Temple's bound by hand for the lowest Pᵉ level of charges −3, −1, +6 with masses 4, 1, 16

Particles 1, 2 and 3 have charges −3, −1, +6 and masses 4, 1, 16, and move in continuous space. With ħ = 1,
H = p₁²/8 + p₂²/2 + p₃²/32 − 18/r₁ − 6/r₂ + 3/r₁₂,
where r₁ and r₂ are measured from particle 3 and p₃ = −p₁ − p₂.
The Pᵉ sector has L = 1 and even parity. It has no s orbitals, so its continuum starts at E∞ = −129.6, the 2p energy of the pair (1, 3), whose reduced mass is 3.2. Enclose its lowest level E₁ with a single exponential, relative to the binding energy B = E∞ − E₁.

Bounds are rounded outwards (lower ones down, upper ones up). Gaps and the final percentages come from the printed numbers.

Removing the recoil. Particle 3's kinetic energy and a share of particle 1's attraction form a hydrogenic problem, with no s wave in this sector, so p₃²/32 − 3.6/r₁ ≥ −16 × 3.6²/8. That leaves an atom with a fixed centre:
H ≥ H′ = p₁²/8 + p₂²/2 − 14.4/r₁ − 6/r₂ + 3/r₁₂ − 25.92

The next level. Removing the positive term 3/r₁₂ lowers the first levels to −134.1 (2p2p), −131.6 (2p3p), −130.725 (2p4p) and −130.32 (2p5p). On 2p2p, 2p3p and 2p4p, r₁₂ has the matrix D ≈ [0.83872, −0.29360, −0.12265; −0.29360, 2.0857, −0.62614; −0.12265, −0.62614, 3.8347], and by Cauchy–Schwarz 1/r₁₂ is at least the operator that is D⁻¹ on them and 0 elsewhere (Bazley's projection). Adding 3D⁻¹ to their energies gives [−130.2793, 0.6041, 0.2208; 0.6041, −129.9920, 0.2819; 0.2208, 0.2819, −129.8896], with eigenvalues −130.7566, −130.1063 and −129.2980. 2p5p and the higher states stay put, so, rounding down, E₂ ≥ −130.32. With no level in between, (H − E₁)(H + 130.32) ≥ 0, which is Temple's E₁ ≥ ⟨H⟩ − σ²/(−130.32 − ⟨H⟩) for a state with ⟨H⟩ < −130.32 and variance σ².

An uncorrelated function. Take φ = A exp(−28.8r₁ − r₂), with wⱼ = xⱼ + iyⱼ, A = w₁z₂ − z₁w₂ and θᵢ the angle at particle i:
Hφ/φ = −130.13125 − 3.875/r₂ + 3/r₁₂ − 1.8 cos θ₃.
Here ⟨1/r₂⟩ = 0.5, ⟨1/r₁₂⟩ ≈ 0.49940 and ⟨cos θ₃⟩ = 0, so ⟨H⟩ ≈ −130.13125 − 1.93750 + 1.49820 = −130.57055, which rounds up to −130.5705. Also ⟨1/r₁₂²⟩ ≈ 0.33215, ⟨1/r₂²⟩ = 1/3, ⟨1/(r₂r₁₂)⟩ ≈ 0.33224, ⟨cos² θ₃⟩ = 0.2 and ⟨cos θ₃/r₁₂⟩ ≈ 0.0057320. The covariances of 1/r₂, 1/r₁₂ and cos θ₃ are
[0.0833, 0.0825, 0; 0.0825, 0.0827, 0.00573; 0, 0.00573, 0.200].
Weighted by the coefficients in Hφ/φ, the diagonal gives 1.251 + 0.744 + 0.648 and the cross terms −1.980, so σ² ≈ 0.663. Subtracting 0.663/0.2505 gives −133.22 ≤ E₁ ≤ −130.5705.

A correlated function. Take φ = A exp(−28.8r₁ − 1.2r₂ − 0.25r₁₂):
Hφ/φ ≈ −130.40406 − 3.45/r₂ + 3.625/r₁₂ − 1.8 cos θ₁ − 0.3 cos θ₂ − 2.16 cos θ₃.
Here ⟨1/r₂⟩ ≈ 0.724687, ⟨1/r₁₂⟩ ≈ 0.723499, ⟨cos θ₁⟩ ≈ 0.0415624, ⟨cos θ₂⟩ ≈ 0.997499 and ⟨cos θ₃⟩ ≈ 0.00865884, so ⟨H⟩ ≈ −130.40406 − 2.50017 + 2.62268 − 0.07481 − 0.29925 − 0.01870 = −130.67431, which rounds up to −130.6743. The covariances of 1/r₂, 1/r₁₂, cos θ₁, cos θ₂ and cos θ₃ are
[0.174776, 0.171905, 0.0119378, −0.00168592, −1.46347e-5; 0.171905, 0.173146, −6.96496e-5, −0.00167159, 0.0119378; 0.0119378, −6.96496e-5, 0.199810, −1.16083e-4, −0.199045; −0.00168592, −0.00167159, −1.16083e-4, 4.69586e-5, −1.17077e-4; −1.46347e-5, 0.0119378, −0.199045, −1.17077e-4, 0.200050].
Weighted by the coefficients in Hφ/φ, the diagonal gives 2.0803 + 2.2752 + 0.6474 + 0.000004 + 0.9334 and the cross terms −5.8857, so σ² ≈ 0.0506. Subtracting 0.0506/0.3543 gives −130.8172 ≤ E₁ ≤ −130.6743.

For scale, a separate calculation with 111 Hylleraas terms gives −130.6748075 ≤ E₁ ≤ −130.6748028, whose upper end gives B ≈ 1.07. These are several choices of exp(−αr₁ − βr₂ + γr₁₂), some tuned on a coarse grid:
choice | α, β, γ | E₁ ≤ | σ² | E₁ ≥ | gap/B
hydrogenic | 28.8, 48/17, 0 | −129.6390 | 9.53 | none, as ⟨H⟩ > −130.32 | –
tuned for ⟨H⟩ at γ = 0 | 28.8, 1.4, 0 | −130.6636 | 1.135 | −133.97 | 3.1
tuned for Temple at γ = 0 | 28.8, 1, 0 | −130.5705 | 0.663 | −133.22 | 2.5
tuned for ⟨H⟩ | 28.8, 1.2, −0.25 | −130.6743 | 0.0506 | −130.8172 | 0.13
tuned for Temple | 28.8, 1.2, −0.25 | −130.6743 | 0.0506 | −130.8172 | 0.13
exact cusps | 28.8, 48/17, 1.2 | −130.3021 | 37.2 | none, as ⟨H⟩ > −130.32 | –

One more term, ψ = (1 + t f) A exp(−28.8r₁ − 1.2r₂ − 0.25r₁₂), with t chosen for the lower bound:
f | t | E₁ ≤ | σ² | E₁ ≥ | gap/B
r₁₂ | −0.011 | −130.67409 | 0.04906 | −130.8127 | 0.13
r₁₂² | −0.0062 | −130.6737 | 0.04436 | −130.7992 | 0.12
r₁r₂ cos θ₃ | 0.012 | −130.6743 | 0.0415 | −130.7915 | 0.11
r₂ | 0.093 | −130.6722 | 0.04312 | −130.7947 | 0.11
r₂² | 0.042 | −130.6667 | 0.0373 | −130.7743 | 0.10
(r₁₂ − r₂) | −0.014 | −130.67433 | 0.047222 | −130.8077 | 0.12
The table leaves out f = (r₁ − r₂)², r₁r₂ and r₁, each of which removes under 3% of the lower bound's error. For f = r₂², in Lehmann's form, E₁ ≥ −130.32 + ‖(H + 130.32)ψ‖²/⟨ψ|H + 130.32|ψ⟩ ≈ −130.32 − (0.17615 + 0.45035t + 9.2374t²)/(0.35431 + 2.5916t + 1.1841t²), which at t = 0.042 is at least −130.7743.

Measured from −130.6748028, that function's upper bound is 0.76% of B higher and its lower bound 9.3% lower, against 320% without repulsion. Bazley's small matrix itself gives E₁ ≥ −130.757, which is 7.7% lower, and so beats every Temple bound from these one- and two-term functions.